Boundary terms in a cluster bound for the Hubbard model on the diamond chain at n = 1

Spin-½ electrons move on an infinite one-dimensional lattice with sites A, B and C in each cell. Each cell's bonds, with the far end's cell offset in brackets, are A–B, A–C, B–A(1), C–A(1). Coordination numbers are 4 for A, and 2 for B and C.

  H = −Σ_bonds t T_ij + Σ_sites (U/2) q_i²,

with T_ij = Σ_σ (c†_iσ c_jσ + h.c.) and q_i = n_i − 1. Here t = 1 and U = 6. There is n = 1 electron per site, and e is the ground-state energy per site.

Take the cluster A0 B0 C0 A1 B1 C1, with sites numbered 1 to 6 in that order. Sites are named by position, so B1 is site B of cell 1. Which equalities between the means of equivalent operators raise its lower bound on e most, once the weights of H's own terms are optimized?

Bounds are rounded outwards (lower ones down, upper ones up). Gaps and percentages come from the printed numbers.

Averaging a ground state over the lattice's symmetries keeps its energy and gives equivalent terms equal means. The equivalent sites are B ~ C. So if a cluster operator h has the same total coefficient, for each type of term, as one cell of H, then 3e = ⟨h⟩, which is at least the lowest level λ of h over all sectors of particle number and Sᶻ. Particle–hole symmetry makes a chemical potential unnecessary. A cluster's means refer to the lowest state of h, or to a mixture if there are several. The cluster has the bonds 12 13 24 34 45 46. Equal weights give
  h = −(2/3)(T_12 + T_13 + T_24 + T_34 + T_45 + T_46) + 1.5(q_1² + q_2² + q_3² + q_4² + q_5² + q_6²),
and e ≥ −0.6217. The largest sector has 400 states. Some of the means that should agree are (uncertified)
  q_1² 0.162, q_4² 0.231;
  q_2² 0.131, q_5² 0.093;
  T_12 0.883, T_24 0.574, T_45 0.888.
The optimized weights round to
  h = −0.9(T_12 + T_13)/2 − 2.01(T_24 + T_34)/2 − 1.09(T_45 + T_46)/2 − 0.1 q_1² + 3.1 q_4² + 5.13(q_2² + q_3²)/2 + 0.87(q_5² + q_6²)/2.
With 0, 1, 2, … electrons the lowest levels are about 9.00, 4.60, 1.34, −0.56, −1.11, −1.51, −1.607, −1.51, −1.11, −0.56, 1.34, 4.60, 9.00. The proved minimum gives e ≥ −1.6067/3 ≥ −0.5356.

Upper bounds come from trial states. Uncorrelated sites, filled at random so as to minimize just the on-site terms, have energy 0. A Hartree–Fock state (local spins up to 0.45, a net spin of 0.17 per site) gives e ≤ −0.4103. Matrix-product states of bond dimension 16 and 40 give e ≤ −0.4674 and −0.4679, the last with Sᶻ = 1/2 per cell. A gap is the distance from a lower bound to −0.4679, relative to the energy 0.4679 gained over the uncorrelated sites.

If operators F and G are equivalent in the lattice, a multiple of F − G may be added to h, and the best one forces ⟨F⟩ = ⟨G⟩. Below, operators are averaged over the permutations generated by (5 6) and (2 3). We write S_i for the spin at i, Y_ij = Σ_σ (c†_iσ c_jσ + h.c.)(n_i,−σ − n_j,−σ)² and S_ij = ½ c†_i σ c_j + h.c. (σ being the Pauli matrices). For the five types of operator whose means disagree most, among simple ones on up to three orbitals, imposing just the most violated relation gives
  S_1·S_23 − S_4·S_56, with mean 0.204: e ≥ −0.5240;
  S_4·S_5 − S_1·S_2, with mean 0.088: e ≥ −0.5278;
  Y_12 − Y_45, with mean 0.083: e ≥ −0.5229;
  S_2·S_56 − S_5·S_23, with mean 0.044: e ≥ −0.5295;
  q_5² T_46 − q_2² T_13, with mean 0.031: e ≥ −0.5324.
Each step below makes such trials and keeps the best, reoptimizing all coefficients. An arrow is a translation, and ~ another symmetry.
step | F | G | their sites | ⟨F⟩, ⟨G⟩ before | both after | lower bound | its rise as a share of the starting gap
1 | Y_12 | Y_45 | A0 B0 → A1 B1 | 0.649, 0.566 | 0.596 | −0.5229 | 19%
2 | S_4·S_5 | S_1·S_2 | A1 B1 → A0 B0 | −0.261, −0.300 | −0.269 | −0.5209 | 3.0%
3 | q_5² S_4·S_6 | q_2² S_1·S_3 | B1 A1 C1 → B0 A0 C0 | −0.004, −0.008 | −0.008 | −0.5205 | 0.6%
4 | S_1·S_23 | S_4·S_56 | A0 B0 C0 → A1 B1 C1 | −0.065, −0.079 | −0.066 | −0.5201 | 0.6%

Optimizing the weights of H's terms imposes 4 relations and gives −0.5356. Whole families, with P_ij = c†_i↑ c†_i↓ c_j↓ c_j↑ + h.c., X_ij = Σ_σ (c†_iσ c_jσ + h.c.)(n_i,−σ − ½) and R_kij = c†_k↑ c†_k↓ (c_i↓ c_j↑ + c_j↓ c_i↑) + h.c., add to that:
family | more relations | lower bound | share of that gap closed
+ S_k·S_ij | 5 | −0.5220 | 20%
+ Y_ij | 2 | −0.5228 | 19%
+ q_k² S_i·S_j | 10 | −0.5234 | 18%
+ S_i·S_j | 3 | −0.5274 | 12%
+ q_i² q_j² | 3 | −0.5305 | 7.5%
+ q_k² T_ij | 5 | −0.5313 | 6.4%
+ X_ij | 4 | −0.5314 | 6.2%
+ R_kij | 5 | −0.5322 | 5.0%
+ q_k T_ij | 5 | −0.5325 | 4.6%
+ q_i q_j | 3 | −0.5329 | 4.0%
+ P_ij | 3 | −0.5329 | 4.0%
+ the families on up to two orbitals together | 18 | −0.5202 | 23%
+ the families on up to three orbitals together | 48 | −0.5199 | 23%
The first eight families' largest mismatches at the optimized weights are S_1·S_23 0.031 against S_4·S_56 −0.173; Y_12 0.649 against Y_45 0.566; q_5² S_4·S_6 0.002 against q_2² S_1·S_3 −0.022; S_4·S_5 −0.245 against S_1·S_2 −0.333; q_5² q_6² 0.020 against q_2² q_3² 0.008; q_5² T_46 0.065 against q_2² T_13 0.034; X_41 0.022 against X_14 0.001; R_123 0.103 against R_456 0.091.
The last row took 0.7 s from a warm start, and the four chosen relations reach 99% of its gain over their starting point.

The gap 0.0520 of the best bound splits among the terms of H by the difference of their uncertified means:
term | coefficient per site | mean in the bound | in the best trial state | part of the gap
q_i² on A | 1 | 0.2010 | 0.1663 | −0.0347
q_i² on B and C | 2 | 0.1141 | 0.0928 | −0.0426
T_ij | −4/3 | 0.7118 | 0.6149 | 0.1292
These approximate parts add up to 0.0519.

Result: −0.5199 ≤ e ≤ −0.4679, a gap of 11%. The lower bound comes from adding the families on up to three orbitals together, by a separate certificate that is not shown. The best mean-field energy found, −0.4103, is too high by 0.0576 to 0.1096.